Closed-walk bounds for the Kitaev model on a three-coordinated cubic net, K = (3, 2)

Spins 1/2, with their three Pauli matrices Γ, sit on an infinite three-coordinated cubic net. Its 3D cell has twelve sites (A1 to A12), and A12(0,0,1) is A12 shifted by (0,0,1) cells. Each cell's 18 bonds form two symmetry classes:
class 1, K₁ = 3: A1–A4, A2–A12(0,0,1), A3–A10(0,−1,0), A5–A9(−1,−1,0), A6–A7, A8–A11(1,0,1) (making dimers)
class 2, K₂ = 2: A1–A2, A1–A3, A2–A5, A3–A5, A4–A6, A4–A8, A6–A9, A7–A10, A7–A12, A8–A9, A10–A11, A11–A12 (making squares)
A site uses a different Γ for each of its bonds in H = Σ K ΓᵢΓⱼ. Bound the ground-state energy per site, e, without assuming a flux sector.

Bounds are rounded outwards (lower ones down, upper ones up). Gaps come from the printed bounds.

Kitaev's mapping turns H into free Majorana fermions with conserved bond signs uᵢⱼ = −uⱼᵢ = ±1. For the best signs, e = −⟨|ε|⟩/2, averaged over the eigenvalues ε of Mᵢⱼ = iKuᵢⱼ. Row sums show |ε| ≤ 7. The moments μₙ = ⟨εⁿ⟩ count closed walks, and odd loops cancel against their reverses. Let w₁ be the mean product of iu around these loops, from −1 (π flux) to 1:
w₁: A1–A2–A5–A3, three squares a cell
With ΣK² = 17 at A1,
  μ₂ = 17
  μ₄ = 465 + 32w₁
  μ₆ = 14753 + 2496w₁
  μ₈ = 504225 + 139904w₁

Cauchy–Schwarz gives e ≥ −√μ₂/2 ≥ −2.0616. An even polynomial that touches t = |ε| from above at 5/2 and 11/2 uses more:
  940775 + 242124t² − 5552t⁴ + 64t⁶ − 901120t = (2t − 5)²(2t − 11)²(311 + 64t + 4t²) ≥ 0.
Averaging gives 901120⟨|ε|⟩ ≤ 3419395 − 17920w₁, which is at most 3437315, at w₁ = −1. So e ≥ −687463/360448 > −1.9073.

For a trial sector, take u = 1 along each bond as listed, but −1 on A2–A5 and A8–A9, repeated in every cell. Then w₁ = −1, and this sector has μ₄ = 433 and μ₆ = 12257. Hölder's inequality gives e ≤ −√(μ₂³/μ₄)/2 ≤ −1.6842, and polynomials under |ε| of degree 8, 12, 16, 20 and 32 give −1.7959, −1.8399, −1.8557, −1.8614 and −1.8684. An uncertified band sum is −1.8706.

Any even polynomial above |ε| on [0, 7] bounds e from below once every loop is given its worst flux. A linear program picks one of each degree, and Sturm's theorem checks it. The last two columns describe the uncertified optimum, and like the gap they use the loop relations.
degree | loop types | e ≥ | with loop relations | relative gap to −1.8684 | touches at t | w₁
2 | 0 | −2.0616 | −2.0616 | 10% | 4.1 | –
4 | 1 | −1.9814 | −1.9814 | 6.0% | 3.5, 7.0 | −1
6 | 1 | −1.9054 | −1.9054 | 2.0% | 2.2, 5.4 | −1
8 | 1 | −1.8957 | −1.8957 | 1.5% | 2.0, 5.2, 7.0 | −1
10 | 2 | −1.8793 | −1.8793 | 0.58% | 1.6, 4.3, 5.7 | −0.90
12 | 3 | −1.8772 | −1.8772 | 0.47% | 1.5, 4.0, 5.6, 7.0 | −1
14 | 5 | −1.8752 | −1.8751 | 0.36% | 1.4, 3.8, 5.1, 5.8 | −0.98
16 | 11 | −1.8748 | −1.8742 | 0.31% | 1.3, 3.3, 4.5, 5.7, 7.0 | −1
18 | 18 | −1.8742 | −1.8732 | 0.26% | 1.3, 2.8, 4.3, 5.6, 6.1 | −0.99
20 | 37 | −1.8742 | −1.8725 | 0.22% | 1.2, 2.5, 4.1, 5.4, 5.8, 7.0 | −0.99
The 779 loop relations at degree 20 are among the linear inequalities that follow when two loops' signs fix that of a third.

The best lower bound is the table's entry for degree 20 with loop relations, from a separate polynomial that isn't printed. So −1.8725 ≤ e ≤ −1.8684. At degree 20 with the loop relations, w₁ ≥ −0.72 would force e ≥ −1.8681, so over 86% of those squares have π flux.